An electron and a repulsive charge in a disc with a harmonic potential and a Neumann wall: Temple and Lehmann bounds

In effective atomic units, H = −½∇² + 1/r + 0.0002r² acts in the 2D continuum region r < 8, with ∂ψ/∂r = 0 at r = 8. States go as e^(imφ). Enclose E, the lowest level with m = −1. Levels are counted within that sector.

Bounds, including intermediate ones, are rounded outwards (lower ones down, upper ones up). Gaps and percentages come from the printed numbers.

If E < ρ ≤ E₂, the second level, then (H − E)(H − ρ) ≥ 0. That gives Temple's E ≥ ⟨H⟩ − variance/(ρ − ⟨H⟩) whenever ⟨H⟩ < ρ. Since 1/r + 0.0002r² ≥ 0.1378, and the second level without it is at least 0.222, E₂ ≥ 0.3598. Rounding down, take ρ = 0.35.

Put r = 8x and write the radial function as r f(x). On 0 < x < 1,
  Hf = [−625x f″ − 1875f′ + (10000 + 1024x³)f]/(80000x).
The measure is x³ dx, and f needs f′(1) = −f(1). The first three basis functions are
  f₁ = 2 − x,  Hf₁ = (35/128)/x − 1/8 + (16/625)x² − (8/625)x³
  f₂ = 3x − 2x²,  Hf₂ = −(9/128)/x + 1/2 − (1/4)x + (24/625)x³ − (16/625)x⁴
  f₃ = 4x² − 3x³,  Hf₃ = −1/4 + (109/128)x − (3/8)x² + (32/625)x⁴ − (24/625)x⁵
i, j | ⟨fᵢ, fⱼ⟩ | ⟨fᵢ, Hfⱼ⟩ | ⟨Hfᵢ, Hfⱼ⟩
1, 1 | 11/30 | 177523/2240000 | ≈0.0195531206
1, 2 | 67/210 | 1310111/20160000 | ≈0.0134080987
2, 2 | 2/7 | 1935557/33600000 | ≈0.0116857100
1, 3 | 47/168 | 2756231/50400000 | ≈0.0101734621
2, 3 | 43/168 | 3149929/61600000 | ≈0.0101350310
3, 3 | 7/30 | 5005453/105600000 | ≈0.00979952686

Alone, f₁ has ⟨H⟩ ≈ 0.2161 and variance 0.006610. Subtracting 0.006610/0.1339 ≈ 0.0494 gives E ≥ 0.1667.
The 2×2 secular equation ε² − 0.773718ε + 0.115200 ≈ 0 has roots 0.20123 and 0.57250 (rounded up), so E ≤ 0.20123. Lehmann's vector, which maximizes the Temple bound, is near
  f = f₂ = 3x − 2x²,
  Hf = −(9/128)/x + 1/2 − (1/4)x + (24/625)x³ − (16/625)x⁴,
with ⟨H⟩ ≈ 0.20162 and variance 2.492e-4. Subtracting 2.492e-4/0.1484 ≈ 0.00168 gives E ≥ 0.19994.
The 3×3 secular equation ε³ − 1.793064ε² + 0.8650944ε − 0.1095554 ≈ 0 has roots 0.20098, 0.49846 and 1.0937 (rounded up), so E ≤ 0.20098. Lehmann's vector is near
  f = f₁ + 5f₂ + 5f₃ = 2 + 14x + 10x² − 15x³,
  Hf = −(5/64)/x + 9/8 + (385/128)x − (9247/5000)x² + (112/625)x³ + (16/125)x⁴ − (24/125)x⁵,
with ⟨H⟩ ≈ 0.201001 and variance 3.754e-5. Subtracting 3.754e-5/0.1490 ≈ 0.000252 gives E ≥ 0.200749.

More polynomials close the gap, which is given relative to Δ = E₂ − E ≈ 0.295:
functions | Ritz upper | Temple with Ritz's vector | Lehmann lower | gap/Δ | seconds
1 | 0.217 | 0.166 | 0.166 | 0.17 | 0.001
2 | 0.2013 | 0.1987 | 0.1999 | 0.0047 | 0.003
3 | 0.20098 | 0.20072 | 0.20077 | 7.1e-4 | 0.003
4 | 0.200949 | 0.200916 | 0.200926 | 7.8e-5 | 0.005
6 | 0.200947237 | 0.200947157 | 0.200947183 | 1.8e-7 | 0.008
8 | 0.200947234549 | 0.200947234482 | 0.200947234507 | 1.4e-10 | 0.01

The lower bound that each floor gives, with three functions (the last is min Hψ/ψ for a polynomial with one node):
floor | ρ | Lehmann
potential's minimum | 0.3598 | 0.200784
local energy | 0.496 | 0.200893
At ρ = 0.35, raising the lower bound from 0.20077 to 0.200947234507 closes 84% of the 3-function gap.

The sector's lowest level of H + g/r is concave in g, with slope ⟨1/r⟩. Local-energy bounds put it above 0.216782 at g = 0.1, above 0.185014 at g = −0.1 and below 0.200948 at g = 0. The two chords give 0.1583 ≤ ⟨1/r⟩ ≤ 0.1594.